A donor off centre in a square quantum well in a magnetic field

An electron between hard walls at z = 0 and 1 has H = ½(p + A)² − 1/r, with r measured from z = 0.125 on the axis, and A = (−y, x), in effective atomic units. In the continuum, enclose E, the lowest level with L_z = −1, measured from ½π² + 1.

Bounds are rounded outwards (lower ones down, upper ones up), with the costs Δ rounded down, and θ and the lowest K up. Percentages come from the printed bounds, and the one after “at most” is rounded up.

With ρ the distance in the plane, 1/r ≤ 1/ρ, and dropping the diamagnetic term gives the two-dimensional level n = 3/2, E ≥ −2/9 − 2, the last term being B(L_z − 1)/2.

Subband n is sin(nπz). The next six subbands, 2, 3, 4, 5, 6 and 7, cost 3, 8, 15, 24, 35 and 48 times ½π² more than the lowest, or at least Δ = 14.8, 39.4, 74, 118, 172 and 236. Hydrogen's ground state and the diamagnetic inequality give ⟨1/r⟩ ≤ √(2⟨K⟩) for the whole kinetic energy K. The ratio of that bound to K's excess over the threshold falls as K grows. So in the higher subbands it is greatest at their lowest K, about 20.8, where it's √41.6/14.8 ≤ θ = 0.44. So 0.56Δ is left after the attraction. Let V(ρ) be the elements of 1/r from the lowest subband, with V₁ the diagonal one. Keeping that subband alone, the planar well of depth V₁ bounds E from above. Completing a square with each higher subband's remaining cost gives the deeper well W = V₁ + ΣV²/(0.56Δ), which bounds it from below. The table shows three of the V. Its W sums five, unrounded, and charges the rest of the variance to the sixth Δ.
ρ | 1/ρ | V₁ | V to 2 | V to 3 | V to 4 | variance of 1/r | W | 2.09/ρ − 1.65 + 0.5ρ²
0.04 | 25.0 | 3.92 | 2.7 | 1.9 | 1.3 | 15 | 5.04 | 50.6
0.06 | 16.7 | 3.64 | 2.3 | 1.4 | 0.86 | 8.3 | 4.37 | 33.2
0.1 | 10.0 | 3.25 | 1.7 | 0.82 | 0.39 | 3.7 | 3.62 | 19.3
0.2 | 5.00 | 2.60 | 0.94 | 0.25 | 0.060 | 0.95 | 2.71 | 8.82
0.3 | 3.33 | 2.17 | 0.57 | 0.070 | 0.0045 | 0.33 | 2.20 | 5.36
0.4 | 2.50 | 1.84 | 0.36 | 0.0099 | −0.0025 | 0.13 | 1.86 | 3.66
0.7 | 1.43 | 1.25 | 0.12 | −0.015 | 0.0012 | 0.015 | 1.25 | 1.58
1 | 1.00 | 0.928 | 0.051 | −0.0098 | 0.0017 | 0.0027 | 0.928 | 0.940
2 | 0.500 | 0.490 | 0.0078 | −0.0020 | 5.0e-4 | 6.6e-5 | 0.490 | 1.40
3 | 0.333 | 0.330 | 0.0024 | −6.5e-4 | 1.8e-4 | 6.3e-6 | 0.330 | 3.55
The last column is proved to exceed W, so E ≥ −2 + 1.65 − 2.09²/(2·1.5²) ≥ −1.321. The mean squared separation along z is 1·(43/192 − 0.5/π²) ≈ 0.173298, so far out V₁ ≈ 1/ρ − 0.0866/ρ³.

Fine staircases put V₁'s level between −0.84609 and −0.84582, so E ≤ −0.84582. All the V² add up to the variance of 1/r in the lowest subband, so W's sum can stop after a few terms, with the remainder charged to the next Δ:
terms | next Δ | lower | gap/binding | seconds
0 | 14.8 | −0.84790 | 0.25% | 0.5
1 | 39.4 | −0.84785 | 0.24% | 0.5
2 | 74 | −0.84784 | 0.24% | 0.5
3 | 118 | −0.84784 | 0.24% | 0.5
5 | 236 | −0.84784 | 0.24% | 0.5
So one subband misses at most 0.24% of the binding energy, which is taken at the upper bound. The staircases' own error is 13% of the last gap.

The one-subband state has ⟨ρ⟩ ≈ 1.21 and ⟨V₁⟩ ≈ 0.886, and ⟨V²⟩/Δ is 0.014/14.8 ≈ 9.5e-4 for 2, 5.4e-4/39.4 ≈ 1.4e-5 for 3, 8.0e-5/74 ≈ 1.1e-6 for 4, 2.3e-5/118 ≈ 1.9e-7 for 5 and 5.2e-6/172 ≈ 3.0e-8 for 6 (uncertified).

Scaling the whole geometry, with each E measured from its own subband:
width | θ | lower | upper | gap/binding
0.3 | 0.13 | −0.941438 | −0.941135 | 0.032%
0.6 | 0.26 | −0.903717 | −0.903181 | 0.059%
0.8 | 0.35 | −0.87573 | −0.87470 | 0.12%
1 | 0.44 | −0.84784 | −0.84582 | 0.24%
1.2 | 0.54 | −0.82138 | −0.81741 | 0.49%